A particle on an open chain of four sites with four leads

A particle hops with amplitude −1 along the bonds 1–2, 2–3, 3–4, and along semi-infinite chains: one at site 2 and three at site 3. The graph's sites have energies ε, and the chains' sites 0. Is the bottom of the spectrum, E₀, a bound state below the band edge −2?
  (a) ε = (1, −1, 1, 0)
  (b) ε = (0, 1, 1, 0)
  (c) ε = (1, 1, 2, 2)
  (d) ε = (0, 1, 1, 1)

Bounds are rounded outwards (lower ones down, upper ones up). Percentages come from the rounded numbers as printed.

(a) No hopping is positive, so for any positive ψ, H minus the ratios Hψ/ψ is a sum of squares. The least ratio is therefore a lower bound, even if ψ is not normalizable. Let ψ change by a factor x with each step out along a chain, where the ratio is then −x − 1/x. With x = 1/2 and ψ = (7, 24, 16, 7), Hψ on the graph is
  7 − 24 = −17, −24 − 7 − 16 − 12 = −59, 16 − 24 − 7 − 24 = −39, −16
The least ratio is −59/24 there and −5/2 outside, so E₀ ≥ −5/2 = −2.5.

For an upper bound, take x = 1/2 and ψ = (2, 7, 5, 2). A chain at site i has the amplitudes ψᵢx, ψᵢx², …, which add ψᵢ²x²/(1 − x²) to the squared norm and −2ψᵢ²x/(1 − x²) to the energy. Over the chains Σψᵢ² = 124, so ⟨H⟩ = [−2(14 + 35 + 10) + 4 − 49 + 25 − 124·(4/3)]/[82 + 124·(1/3)] = −91/37 ≤ −2.4594. As that is below −2, the particle binds.

Hence −2.5 ≤ E₀ ≤ −2.4594, a gap of 8.8% of the trial state's binding energy (2.4594 − 2 = 0.4594). Numerically (uncertified) E₀ ≈ −2.4617, so the lower bound has 94% of the slack.

(b) With x = 7/10 and ψ = (5, 10, 19, 9), Hψ is
  −10, 10 − 5 − 19 − 7 = −21, 19 − 10 − 9 − 399/10 = −399/10, −19
The least ratio is −19/9 there and −149/70 outside, so E₀ ≥ −149/70 ≥ −2.1286.

For an upper bound, take x = 5/7 and ψ = (1, 2, 4, 2). Over the chains Σψᵢ² = 52, so ⟨H⟩ = [−2(2 + 8 + 8) + 4 + 16 − 52·(35/12)]/[25 + 52·(25/24)] = −1006/475 ≤ −2.1178. As that is below −2, the particle binds.

Hence −2.1286 ≤ E₀ ≤ −2.1178, a gap of 9.2% of the trial state's binding energy (2.1178 − 2 = 0.1178). Numerically E₀ ≈ −2.1185, so the lower bound has 94% of the slack.

(c) With x = 1 and ψ = (1, 2, 3, 1), Hψ is
  1 − 2 = −1, 2 − 1 − 3 − 2 = −4, 6 − 2 − 1 − 9 = −6, 2 − 3 = −1
The least ratio is −2 there and −2 outside, so E₀ ≥ −2. So nothing binds below the band. Long waves on a chain approach −2, so E₀ = −2.

(d) With x = 8/11 and ψ = (5, 10, 18, 6), Hψ is
  −10, 10 − 5 − 18 − 80/11 = −223/11, 18 − 10 − 6 − 432/11 = −410/11, 6 − 18 = −12
The least ratio is −205/99 there and −185/88 outside, so E₀ ≥ −185/88 ≥ −2.1023.

For an upper bound, take x = 3/4 and ψ = (2, 4, 7, 2). Over the chains Σψᵢ² = 163, so ⟨H⟩ = [−2(8 + 28 + 14) + 16 + 49 + 4 − 163·(24/7)]/[73 + 163·(9/7)] = −4129/1978 ≤ −2.0874. As that is below −2, the particle binds.

Hence −2.1023 ≤ E₀ ≤ −2.0874, a gap of 17% of the trial state's binding energy (2.0874 − 2 = 0.0874). Numerically E₀ ≈ −2.0888, so the lower bound has 91% of the slack.